Weighted Anderson clusters for the spin-½ Heisenberg J₁–J₄ chain

Each site n ∈ ℤ has a spin Sₙ of length ½ (ħ = 1), and

H = Σₙ [Sₙ·Sₙ₊₁ + 2 Sₙ·Sₙ₊₄].

Bound the ground-state energy per site, e, by sharing each coupling among its copies in a finite cluster, equally and then optimally.

Gaps come from the printed, rounded bounds.

If the translates of K add up to H, then e is at least K's lowest level. All bounds are verified and rounded outwards. On S₁…S₅, equal shares give

K = (1/4) (S₁·S₂ + S₂·S₃ + S₃·S₄ + S₄·S₅) + 2 S₁·S₅.

The sectors of K begin at −(5 + √82)/8 ≈ −1.757 for total spin ½ (5 multiplets), −1.383 for 3/2 (4) and 0.75 for 5/2 (1). So e ≥ −1.757.

The lowest multiplet has ⟨S₁·S₂⟩ = −0.03, ⟨S₂·S₃⟩ = −0.50, ⟨S₃·S₄⟩ = −0.50 and ⟨S₄·S₅⟩ = −0.03. To first order, moving part of a positive coupling to a copy with a higher mean raises the level. Optimizing and rounding gives

K = 0.45 S₁·S₂ + 0.05 S₂·S₃ + 0.05 S₃·S₄ + 0.45 S₄·S₅ + 2 S₁·S₅.

The sectors of K begin at −1.593 for total spin ½, −1.500 for 3/2 and 0.75 for 5/2. So e ≥ −1.593. This cluster's −1.587 in the table below uses the shares before rounding.

Matrix-product states of bond dimension χ give e ≤ −0.676 (χ = 2), −0.757 (χ = 4), −0.871 (χ = 8), −0.956 (χ = 16), −0.986 (χ = 32) and −0.995 (χ = 48). The table has each cluster's lower bound with equal shares, that level's total spin, and the bound with optimized shares. A gap is the distance to −0.995 as a fraction of |e| ≈ 0.995.

cluster | states | equal shares | total spin | gap | optimized | gap | time
S₁…S₅ | 32 | −1.757 | ½ | 77% | −1.587 | 59% | 0.01 s
S₁…S₆ | 64 | −1.678 | 0 | 69% | −1.552 | 56% | 0.02 s
S₁…S₇ | 128 | −1.552 | ½ | 56% | −1.552 | 56% | 0.03 s
S₁…S₈ | 256 | −1.556 | 0 | 56% | −1.552 | 56% | 0.2 s
S₁…S₉ | 512 | −1.364 | ½ | 37% | −1.161 | 17% | 0.1 s
S₁…S₁₀ | 1024 | −1.302 | 0 | 31% | −1.142 | 15% | 0.5 s
S₁…S₁₁ | 2048 | −1.218 | ½ | 22% | −1.126 | 13% | 0.4 s
S₁…S₁₂ | 4096 | −1.180 | 0 | 19% | −1.114 | 12% | 0.9 s
S₁…S₁₃ | 8192 | −1.160 | ½ | 17% | −1.103 | 11% | 2 s
S₁…S₁₄ | 16384 | −1.170 | 0 | 18% | −1.096 | 10% | 4 s

So −1.096 ≤ e ≤ −0.995. The lower bound comes from the row S₁…S₁₄, by a separate certificate that is not printed. Optimized, S₁…S₁₀ already beats the −1.160 of 13 spins with equal shares. On S₁…S₁₁ optimizing gains 0.092. With the rest kept equal, reweighting Sₙ·Sₙ₊₁ alone recovers 61% of the unrounded gain; Sₙ·Sₙ₊₄ alone, 57% (separate gains need not add up).

On S₁…S₁₄, the rounded shares below, listed from left to right, prove e ≥ −1.097. This cluster's −1.096 in the table above uses the shares before rounding. At the optimum, some state of the lowest level gives all copies of a term one mean. The means are uncertified.

term | copies' means at equal shares | new shares | common mean at the optimum | trial state
Sₙ·Sₙ₊₁ | −0.20, −0.13, −0.40, −0.08, −0.16, −0.12, −0.18, −0.12, −0.16, −0.08, −0.40, −0.13, −0.20 | 0, 0.01, 0, 0.08, 0.17, 0.16, 0.16, 0.16, 0.17, 0.08, 0, 0.01, 0 | −0.175 | −0.196
Sₙ·Sₙ₊₄ | −0.63, −0.62, −0.48, −0.48, −0.27, −0.27, −0.48, −0.48, −0.62, −0.63 | 0.17, 0.19, 0.14, 0.14, 0.36, 0.36, 0.14, 0.14, 0.19, 0.17 | −0.460 | −0.400

Periodic rings have the uncertified energies per site −0.9773 for 14 sites (above [−1.096, −0.995]), −0.9285 for 15 (above) and −1.0890 for 16 (inside).

With coupling J on Sₙ·Sₙ₊₄, the cluster S₁…S₅ has these rounded best shares. The upper bounds use χ ≤ 16.

J | equal-share bound | shares of Sₙ·Sₙ₊₁ | e ≥ | e ≤
0.5 | −0.646 | 0.32, 0.18, 0.18, 0.32 | −0.591 | −0.461
1 | −1.013 | 0.38, 0.12, 0.12, 0.38 | −0.902 | −0.604
3 | −2.505 | 0.5, 0, 0, 0.5 | −2.323 | −1.332
4 | −3.254 | 0.5, 0, 0, 0.5 | −3.053 | −1.723